A particle in a wavy disc with the harmonics 1, 3 and 4

A hard wall follows (ρ cos t, ρ sin t), with ρ = 1 + 0.2 cos t + 0.1 cos 3t + 0.05 cos 4t. Bound the lowest eigenvalue λ of the continuum −∇² inside.

Bounds, including those on the sums u and v, are rounded outwards (lower ones down, upper ones up). Percentages come from the printed bounds.

The area is 1.02625π, so Faber–Krahn gives λ ≥ 5.635. In polar coordinates, these two sums solve −∇²ψ = k²ψ exactly, for k = 2.38 and 2.46:

u = J₀(2.38r) + 0.49 J₁(2.38r) cos θ − 0.06 J₂(2.38r) cos 2θ + 0.64 J₃(2.38r) cos 3θ + 0.64 J₄(2.38r) cos 4θ − 1.2 J₅(2.38r) cos 5θ
v = J₀(2.46r) + 0.47 J₁(2.46r) cos θ + 0.01 J₂(2.46r) cos 2θ + 0.6 J₃(2.46r) cos 3θ + 0.49 J₄(2.46r) cos 4θ − 0.94 J₅(2.46r) cos 5θ

Along the part of the wall that symmetry doesn't repeat, with each term rounded to four decimals and left out if that gives zero:

t | r | u on the wall | v on the wall
0° | 1.350 | −0.3236 + 0.1255 − 0.0290 + 0.2209 + 0.1034 − 0.0686 = 0.0286 | −0.3488 + 0.0996 + 0.0048 + 0.2172 + 0.0869 − 0.0614 = −0.0017
15° | 1.289 | −0.2821 + 0.1484 − 0.0253 + 0.1452 + 0.0452 − 0.0147 = 0.0167 | −0.3124 + 0.1240 + 0.0042 + 0.1435 + 0.0381 − 0.0132 = −0.0158
30° | 1.148 | −0.1567 + 0.1831 − 0.0142 − 0.0316 + 0.0300 = 0.0106 | −0.1950 + 0.1634 + 0.0024 − 0.0269 + 0.0271 = −0.0290
45° | 1.021 | −0.0126 + 0.1780 − 0.0921 − 0.0429 + 0.0146 = 0.0450 | −0.0538 + 0.1643 − 0.0928 − 0.0367 + 0.0132 = −0.0058
60° | 0.975 | 0.0445 + 0.1314 + 0.0125 − 0.1175 − 0.0183 − 0.0084 = 0.0442 | 0.0033 + 0.1223 − 0.0022 − 0.1187 − 0.0157 − 0.0076 = −0.0186
75° | 1.006 | 0.0054 + 0.0661 + 0.0223 − 0.0892 + 0.0204 − 0.0186 = 0.0064 | −0.0358 + 0.0612 − 0.0038 − 0.0899 + 0.0175 − 0.0169 = −0.0677
90° | 1.050 | −0.0479 + 0.0268 + 0.0472 = 0.0261 | −0.0888 − 0.0046 + 0.0403 = −0.0531
105° | 1.044 | −0.0407 − 0.0635 + 0.0231 + 0.0967 + 0.0231 + 0.0220 = 0.0607 | −0.0817 − 0.0583 − 0.0039 + 0.0973 + 0.0198 + 0.0200 = −0.0068
120° | 0.975 | 0.0445 − 0.1314 + 0.0125 + 0.1175 − 0.0183 + 0.0084 = 0.0332 | 0.0033 − 0.1223 − 0.0022 + 0.1187 − 0.0157 + 0.0076 = −0.0106
135° | 0.879 | 0.1708 − 0.1972 + 0.0652 − 0.0256 − 0.0074 = 0.0058 | 0.1310 − 0.1864 + 0.0662 − 0.0220 − 0.0067 = −0.0179
150° | 0.802 | 0.2770 − 0.2465 − 0.0100 − 0.0092 − 0.0059 = 0.0054 | 0.2398 − 0.2354 + 0.0017 − 0.0079 − 0.0054 = −0.0072
165° | 0.761 | 0.3333 − 0.2753 − 0.0161 − 0.0454 + 0.0076 + 0.0014 = 0.0055 | 0.2979 − 0.2641 + 0.0028 − 0.0464 + 0.0066 + 0.0013 = −0.0019
180° | 0.750 | 0.3487 − 0.2848 − 0.0182 − 0.0619 + 0.0144 + 0.0050 = 0.0032 | 0.3138 − 0.2735 + 0.0032 − 0.0632 + 0.0124 + 0.0045 = −0.0028

A fine grid with a bound on the second derivative proves u ≥ 0.0031 and v ≤ −0.0017 on the whole wall. As v(0) = 1, a nodal domain of v lies inside, so λ ≤ 2.46² = 6.0516. If u were negative somewhere inside, that nodal domain would have the level 2.38², and so by Faber–Krahn an area of at least 1.020π. For r ≤ 0.1, |Jₘ(x)| ≤ (x/2)ᵐ/m! gives u ≥ J₀(0.238) − 0.059 > 0. The remaining area 1.01625π is too small. So u is positive, and by Barta λ ≥ 2.38² = 5.6644. Linear programs for the coefficients, which must leave a margin for the gaps in the grid, give:

highest order | lower | upper | gap/upper | time
0 | 3.1 | 10.3 | 70% | 0.2 s
1 | 4.58 | 7.13 | 36% | 0.3 s
2 | 4.58 | 7.13 | 36% | 0.4 s
4 | 5.67 | 6.09 | 6.9% | 0.6 s
7 | 5.79 | 5.95 | 2.7% | 0.7 s
11 | 5.856 | 5.885 | 0.49% | 1.2 s
17 | 5.8666 | 5.8744 | 0.13% | 2.0 s

The best lower bound, 5.8666, beats Faber–Krahn by 4.1%.